Weighted clusters for the spin-1/2 XY model on a partly diamond-decorated triakis triangular lattice, J = (−1, −0.4, −0.4), Δ = 0

Spins 1/2 sit on the infinite triakis triangular lattice with each bond of one kind replaced by a bonded pair of sites, each joined to both its ends. Its 2D cell has nine sites (A, B1 to B6, C1, C2), and B1(−1,1) is B1 shifted by (−1,1) cells. Each cell's 21 bonds form three symmetry classes:
class 1, J₁ = −1: A–B1, A–B1(−1,1), A–B2, A–B2(−1,1), A–B3, A–B3(0,−1), A–B4, A–B4(0,−1), A–B5, A–B5(1,0), A–B6, A–B6(1,0) (making a connected net)
class 2, J₂ = −0.4: B1–B2, B3–B4, B5–B6 (making dimers)
class 3, J₃ = −0.4: A–C1, A–C1(1,0), A–C1(0,1), A–C2, A–C2(−1,0), A–C2(0,−1) (original bonds, making a connected net)
H = Σ J (SˣᵢSˣⱼ + SʸᵢSʸⱼ + Δ SᶻᵢSᶻⱼ) counts each bond once, with Δ = 0 and ħ = 1. Bound the ground-state energy per site, e.

Bounds are rounded outwards (lower ones down, upper ones up). Gaps and percentages come from the printed numbers.

Let t₁, t₂, t₃ be the means of ⟨SˣSˣ + SʸSʸ⟩ over each class and z₁, z₂, z₃ those of ⟨SᶻSᶻ⟩ over each class. Then e = −(4/3)t₁ − (2/15)t₂ − (4/15)t₃. One bond splits by its total Sᶻ, with levels −0.5, 0.5, 0 in class 1; −0.2, 0.2, 0 in classes 2 and 3. Term by term, e ≥ −(4/3) × 0.5 − 0.2 > −0.8667.

Any state bounds e from above. These repeat a unit along the given cell vectors, perhaps with commuting or disjoint gates on top, so that interval arithmetic can evaluate them on the infinite lattice.
optimized unit | repeated by | e ≤
nine unentangled spins | (1,0) (0,1) | −0.4333
nine spins with 21 commuting gates exp(−iθSᶻSᶻ), one a bond, in local axes | (1,0) (0,1) | −0.4484
one 16-site and two 1-site clusters | (1,0) (1,−2) | −0.4431
one 16-site and two 1-site clusters joined by two 4-site gates | (1,0) (1,−2) | −0.4471

For Anderson's cluster bound, spread one cell's total couplings, −12 for t₁, −1.2 for t₂, −2.4 for t₃, 0 for z₁, 0 for z₂ and 0 for z₃, over the matching terms in a cluster, to make an operator W. Averaged over its symmetry copies, ⟨W⟩ = 9e in the ground state, so e ≥ λ/9 for its lowest eigenvalue λ. The weights can be tuned, and other terms added with weights that cancel over equivalent places, since neither changes that average. These are six of 50 clusters tried with tuned weights, each the best trade-off of bound and simplicity in its size range, except V, picked as a weaker contrast:
I, a class-3 bond with four of its 19 neighbours: A, C1, B5, B6, B3(0,−1), B4(0,−1)
II, a triangle with five of its 17 neighbours: A, B1, B2, A(1,−1), C1(1,0), C2(0,−1), B1(−1,1), B2(−1,1)
III, a triangle with seven of its 17 neighbours: A, B1, B2, A(1,−1), C1(1,0), C2(0,−1), B3(0,−1), B4(0,−1), B5(1,0), B6(1,0)
IV, a triangle with nine of its 17 neighbours: A, B1, B2, A(1,−1), C1(1,0), C2(0,−1), B1(−1,1), B2(−1,1), B3(0,−1), B4(0,−1), B5(1,0), B6(1,0)
V, a class-3 hexagon with six of its 43 neighbours: A, C1, A(−1,0), C1(−1,1), A(−1,1), C1(0,1), B5, B6, B3(−1,0), B4(−1,0), B1(−1,1), B2(−1,1)
VI, a triangle with eleven of its 17 neighbours: A, B1, B2, A(1,−1), C1(1,0), C2(0,−1), B1(−1,1), B2(−1,1), C1, C2, B3(0,−1), B4(0,−1), B5(1,0), B6(1,0)

The table has certified lower bounds on e, with the number of free weights in brackets. The gap is from a row's best bound to the best trial state's energy, relative to that energy's magnitude, 0.4484.
cluster | sites | bonds by class | equal weights | tuned weights | added pair terms | added four-site terms | gap | seconds
I | 6 | 4+2+1 | −0.5218 | none free | none free | none free | 16% | 0.1
II | 8 | 6+2+4 | −0.5147 | −0.5034 (8) | none free | −0.5034 (38) | 12% | 0.7
III | 10 | 8+3+4 | −0.4974 | −0.4863 (8) | −0.4863 (10) | not run | 8.5% | 0.5
IV | 12 | 10+4+4 | −0.4862 | −0.4763 (12) | −0.4763 (18) | not run | 6.2% | 1
V | 12 | 12+3+6 | −0.4926 | none free | none free | none free | 9.9% | 0.4
VI | 14 | 10+4+6 | −0.4818 | −0.4717 (14) | −0.4714 (30) | not run | 5.1% | 6
On VI, tuned weights close 30% of the gap from −0.4818 and added pair terms 0.90%. The 10 sites of III beat the 12 of V by 0.0063.

Number the sites of IV from 1 to 12. Each row's terms share its weight evenly.
for | terms | equal weight | mean in a ground state of that W | tuned weight
t₁ | 1–2, 1–3 | −2.4 | 0.261 | −2.3
t₁ | 1–7, 1–8 | −2.4 | 0.276 | −3
t₁ | 1–9, 1–10, 1–11, 1–12 | −4.8 | 0.276 | −6
t₁ | 2–4, 3–4 | −2.4 | 0.314 | −0.7
t₂ | 2–3 | −0.3 | 0.280 | −0.3
t₂ | 7–8 | −0.3 | 0.310 | −0.3
t₂ | 9–10, 11–12 | −0.6 | 0.310 | −0.6
t₃ | 1–5, 1–6 | −1.2 | 0.259 | −2.1
t₃ | 4–5, 4–6 | −1.2 | 0.278 | −0.3
z₁ | 1–2, 1–3 | 0 | −0.025 | 0.8
z₁ | 1–7, 1–8 | 0 | −0.029 | 0
z₁ | 1–9, 1–10, 1–11, 1–12 | 0 | −0.029 | 0
z₁ | 2–4, 3–4 | 0 | −0.071 | −0.8
z₂ | 2–3 | 0 | −0.030 | 0
z₂ | 7–8 | 0 | −0.060 | 0
z₂ | 9–10, 11–12 | 0 | −0.060 | 0
z₃ | 1–5, 1–6 | 0 | −0.014 | 0.6
z₃ | 4–5, 4–6 | 0 | −0.042 | −0.6
Equal weights let t₁ be 0.261 on 1–2 but 0.314 on the equivalent 2–4. Tuning gives these two terms the weights −1.2 and −0.35, and both means become 0.273 in a mixture of the tuned W's lowest states. For total Sᶻ = 0, 1, 2, 3, 4, W's lowest levels are −4.2862, −4.2542, −4.1275, −3.8545, −3.3771, and no other sector goes below the least of them. With these rounded weights, interval Cholesky factorization proves W ≥ −4.2863, so e ≥ −0.4763.

The best lower bound is the table's entry for VI with added pair terms, whose certificate isn't printed. So −0.4714 ≤ e ≤ −0.4484, which is 0.0151 to 0.0381 below the unentangled state's −0.4333. Quantum Monte Carlo on 900 sites at temperature 1/40 gives an uncertified −0.4513 ± 0.0001, 87% of the way from the lower bound to the upper.
uncertified mean | optimum of cluster VI | best trial state | difference × coefficient in e
t₁ | 0.2725 | 0.2584 | 0.0188
t₂ | 0.2928 | 0.2821 | 0.0014
t₃ | 0.2585 | 0.2483 | 0.0027
z₁ | −0.0253 | −0.0164 | 0.0000
z₂ | −0.0428 | −0.0321 | 0.0000
z₃ | −0.0118 | −0.0066 | 0.0000
The last column adds up to 0.0229, which differs from cluster VI's gap of 0.0230 owing to rounding.

Retuning cluster IV, without added terms, at other values of Δ gives these bounds, beside some of its uncertified means:
Δ | e ≥ | z₁ | z₂ | z₃
−0.6 | −0.5053 | −0.03 | −0.06 | −0.02
−0.4 | −0.4954 | −0.03 | −0.06 | −0.02
−0.2 | −0.4857 | −0.03 | −0.05 | −0.02
0.2 | −0.4671 | −0.03 | −0.04 | −0.02
0.4 | −0.4583 | −0.02 | −0.04 | −0.02
0.8 | −0.4414 | −0.02 | −0.03 | −0.02
Used as a trial state at another Δ, the original ground state has energy e + (−(4/3)z₁ − (2/15)z₂ − (4/15)z₃)(Δ), which can't be below that row's bound. Since e ≤ −0.4484, Δ = 0.8 gives (4/3)z₁ + (2/15)z₂ + (4/15)z₃ ≤ (−0.4414 + 0.4484)/(−0.8) ≤ −0.008 and Δ = −0.6 gives (4/3)z₁ + (2/15)z₂ + (4/15)z₃ ≥ (−0.5053 + 0.4484)/0.6 ≥ −0.095.